One electron on the bare nuclei of C₅H₄O₂ (SMILES O=Cc1ccco1)

The 11 nuclei of C₅H₄O₂ are fixed by this idealized Z-matrix, in bohr and degrees:
O1
C2 O1 2.3
C3 C2 2.7 O1 125
C4 C3 2.6 C2 132 O1 0
C5 C4 2.7 C3 106.5 C2 180
C6 C5 2.6 C4 106 C3 0
O7 C6 2.55 C5 110.5 C4 0
H8 C2 2.1 O1 120 C3 180
H9 C4 2.05 C3 125.5 C2 0
H10 C5 2.05 C4 127.5 C3 180
H11 C6 2.05 C5 134 C4 180
One nonrelativistic electron in ℝ³ has H = −½Δ − Σ Zᵢ/rᵢ in atomic units. We enclose the deepest levels of this ion, C₅H₄O₂⁴⁹⁺.

Bounds are rounded outwards (lower ones down, upper ones up). Percentages come from the printed numbers.

Near a nucleus Z, the other 10 attract by Φ + U₁ + U₂ + …, where the multipole Uₗ has the angular mean square (Mₗrˡ)²/(2l+1), so M₁ is the field. Its 1s level should be near e = −Z²/2 − Φ. Distances are shown rounded, but all sums use them unrounded.
O1: Φ = 6/2.3 + 6/4.44 + 6/5.76 + 6/8.27 + 6/8.59 + 8/6.71 + 1/3.81 + 1/5.70 + 1/10.0 + 1/10.4 ≈ 8.251, so e ≈ −40.251. The fields, 1.1 from C2, 0.30 from C3, 0.18 from C4, 0.18 from O7 and 6 more, combine to M₁ = 1.94; M₂ = 0.587 and M₃ = 0.223.
C2: Φ = 8/2.3 + 6/2.7 + 6/4.84 + 6/6.92 + 6/6.69 + 8/4.56 + 1/2.1 + 1/5.61 + 1/8.87 + 1/8.40 ≈ 11.345, so e ≈ −29.345. The fields, 1.5 from O1, 0.82 from C3, 0.39 from O7, 0.26 from C4 and 6 more, combine to M₁ = 1.19; M₂ = 0.806 and M₃ = 0.376.
C3: Φ = 8/4.44 + 6/2.7 + 6/2.6 + 6/4.25 + 6/4.16 + 8/2.60 + 1/4.06 + 1/4.14 + 1/6.24 + 1/6.04 ≈ 13.081, so e ≈ −31.081. The fields, 1.2 from O7, 0.89 from C4, 0.82 from C2, 0.41 from O1 and 6 more, combine to M₁ = 0.683; M₂ = 0.729 and M₃ = 0.316.
C4: Φ = 8/5.76 + 6/4.84 + 6/2.6 + 6/2.7 + 6/4.23 + 8/4.24 + 1/6.56 + 1/2.05 + 1/4.27 + 1/6.27 ≈ 11.495, so e ≈ −29.495. The fields, 0.89 from C3, 0.82 from C5, 0.44 from O7, 0.33 from C6 and 6 more, combine to M₁ = 1.68; M₂ = 0.532 and M₃ = 0.225.
C5: Φ = 8/8.27 + 6/6.92 + 6/4.25 + 6/2.7 + 6/2.6 + 8/4.23 + 1/8.21 + 1/4.28 + 1/2.05 + 1/4.29 ≈ 10.744, so e ≈ −28.744. The fields, 0.89 from C6, 0.82 from C4, 0.45 from O7, 0.33 from C3 and 6 more, combine to M₁ = 1.79; M₂ = 0.509 and M₃ = 0.224.
C6: Φ = 8/8.59 + 6/6.69 + 6/4.16 + 6/4.23 + 6/2.6 + 8/2.55 + 1/7.34 + 1/6.23 + 1/4.16 + 1/2.05 ≈ 11.159, so e ≈ −29.159. The fields, 1.2 from O7, 0.89 from C5, 0.35 from C3, 0.33 from C4 and 6 more, combine to M₁ = 1.93; M₂ = 0.588 and M₃ = 0.292.
O7: Φ = 8/6.71 + 6/4.56 + 6/2.60 + 6/4.24 + 6/4.23 + 6/2.55 + 1/4.85 + 1/6.21 + 1/6.20 + 1/3.90 ≈ 10.788, so e ≈ −42.788. The fields, 0.92 from C6, 0.89 from C3, 0.34 from C5, 0.33 from C4 and 6 more, combine to M₁ = 1.85; M₂ = 0.520 and M₃ = 0.229.

Cutting space into disjoint balls and their exterior, with Neumann conditions, lowers every level. For a nucleus alone in a ball of radius d, the slopes of hydrogen's regular s and p solutions at Zd give floors, in units of Z²: O (d = 0.7) has its first two levels above −0.503×64 and −0.181×64; C (d = 0.9) has its first two levels above −0.504×36 and −0.183×36; H (d = 0.6) has no level under −2.557. In C3's ball the others attract by at most Σ Z/(distance − 0.9) ≈ 8/3.54 + 6/1.8 + 6/1.7 + 6/3.35 + 6/3.26 + 8/1.70 + 1/3.16 + 1/3.24 + 1/5.34 + 1/5.14, which rounds up to 18.5. The exterior's potential is harmonic, so it is lowest on some ball's surface. For each ball, here are that attraction, the floors under its first two levels, and the floor under the potential on its surface.
ball | others | first | second | surface
O1 | 10.2 | −42.4 | −21.8 | −21.7
C2 | 16.1 | −34.3 | −22.7 | −22.8
C3 | 18.5 | −36.7 | −25.1 | −25.2
C4 | 15.8 | −34.0 | −22.4 | −22.5
C5 | 14.8 | −33.0 | −21.4 | −21.5
C6 | 15.7 | −33.9 | −22.3 | −22.4
O7 | 13.6 | −45.8 | −25.2 | −25.1
H9 (the worst H) | 13.3 | −15.9 | – | −15.0
So at most 7 levels lie under ρ = −25.2, set by C3's surface, and the ground energy is at least −45.8, against −1250 for the united atom.

With that count, Temple's lower bound lies about σ²/(−25.2 − e) under the energy of a trial function with variance σ². A plain 1s has σ² ≈ M₁²/Z² + 9M₂²/2Z⁴ + 45M₃²/Z⁶. The factor 1 + Σ Uₗ(1/(lZ²) + r/((l+1)Z)), over l ≤ L, cancels those multipoles and gains about 9M₁²/4Z⁴ + 15M₂²/2Z⁶ + 525M₃²/8Z⁸.
O1: σ² ≈ 1.94²/64 + 0.587²/910 + 0.223²/5825 ≈ 0.059, and with every remainder bounded it is at most 0.060, costing 0.060/15.1 = 0.0040. Polarizing gains 0.0021 + 9.9×10⁻⁶ + 1.9×10⁻⁷, and leaves σ² ≤ 0.00057, 4.8×10⁻⁵, 3.5×10⁻⁵ for L = 1, 2, 3.
C2: σ² ≈ 1.19²/36 + 0.806²/288 + 0.376²/1037 ≈ 0.042, and with every remainder bounded it is at most 0.043, costing 0.043/4.15 = 0.010. Polarizing gains 0.0025 + 0.00010 + 5.5×10⁻⁶, and leaves σ² ≤ 0.0026, 0.00029, 9.6×10⁻⁵ for L = 1, 2, 3.
C3: σ² ≈ 0.683²/36 + 0.729²/288 + 0.316²/1037 ≈ 0.015, and with every remainder bounded it is at most 0.016, costing 0.016/5.88 = 0.0027. Polarizing gains 0.00081 + 8.5×10⁻⁵ + 3.9×10⁻⁶, and leaves σ² ≤ 0.0022, 0.00014, 2.3×10⁻⁵ for L = 1, 2, 3.
C4: σ² ≈ 1.68²/36 + 0.532²/288 + 0.225²/1037 ≈ 0.079, and with every remainder bounded it is at most 0.080, costing 0.080/4.30 = 0.019. Polarizing gains 0.0049 + 4.5×10⁻⁵ + 2.0×10⁻⁶, and leaves σ² ≤ 0.0016, 0.00028, 0.00022 for L = 1, 2, 3.
C5: σ² ≈ 1.79²/36 + 0.509²/288 + 0.224²/1037 ≈ 0.090, and with every remainder bounded it is at most 0.091, costing 0.091/3.54 = 0.026. Polarizing gains 0.0056 + 4.2×10⁻⁵ + 2.0×10⁻⁶, and leaves σ² ≤ 0.0017, 0.00033, 0.00027 for L = 1, 2, 3.
C6: σ² ≈ 1.93²/36 + 0.588²/288 + 0.292²/1037 ≈ 0.10, and with every remainder bounded it is at most 0.11, costing 0.11/3.96 = 0.028. Polarizing gains 0.0065 + 5.6×10⁻⁵ + 3.3×10⁻⁶, and leaves σ² ≤ 0.0022, 0.00048, 0.00037 for L = 1, 2, 3.
O7: σ² ≈ 1.85²/64 + 0.520²/910 + 0.229²/5825 ≈ 0.054, and with every remainder bounded it is at most 0.055, costing 0.055/17.6 = 0.0031. Polarizing gains 0.0019 + 7.7×10⁻⁶ + 2.1×10⁻⁷, and leaves σ² ≤ 0.00037, 3.9×10⁻⁵, 2.7×10⁻⁵ for L = 1, 2, 3.

Lehmann's method treats the 7 functions together: if (H−λ)(H−ρ) is negative on the span of m of them, m levels lie between λ and ρ. Terms between sites are bounded by Cauchy–Schwarz. This and Ritz's upper bounds take 1.0 s of interval arithmetic. The table has each level's enclosure without polarization, its widths before rounding as L grows, and the best enclosure.
level | near | L=0 | widths at L=1, 2, 3 | best | width/Φ
1 | O7 | [−42.7908, −42.7876] | 2×10⁻⁵, 2×10⁻⁶, 1×10⁻⁶ | [−42.789590, −42.789588] | 2×10⁻⁵%
2 | O1 | [−40.2550, −40.2509] | 4×10⁻⁵, 3×10⁻⁶, 2×10⁻⁶ | [−40.253062, −40.253059] | 4×10⁻⁵%
3 | C3 | [−31.0837, −31.0810] | 0.0004, 2×10⁻⁵, 5×10⁻⁶ | [−31.081979, −31.081973] | 5×10⁻⁵%
4 | C4 | [−29.514, −29.495] | 0.0004, 6×10⁻⁵, 5×10⁻⁵ | [−29.50016, −29.50011] | 0.0004%
5 | C2 | [−29.356, −29.345] | 0.0006, 7×10⁻⁵, 2×10⁻⁵ | [−29.34784, −29.34780] | 0.0004%
6 | C6 | [−29.186, −29.158] | 0.0005, 0.0001, 9×10⁻⁵ | [−29.16536, −29.16526] | 0.0009%
7 | C5 | [−28.770, −28.744] | 0.0004, 9×10⁻⁵, 7×10⁻⁵ | [−28.74983, −28.74975] | 0.0007%

The O levels spread over at least 2.53, from O7 up to O1. The C levels spread over at least 2.33, from C3 up to C5. To more digits C6's e is in [−29.1587334, −29.1587333], so level 6 lies between 0.00652 and 0.00663 below it. The balls' −45.8 was 7.0% too low.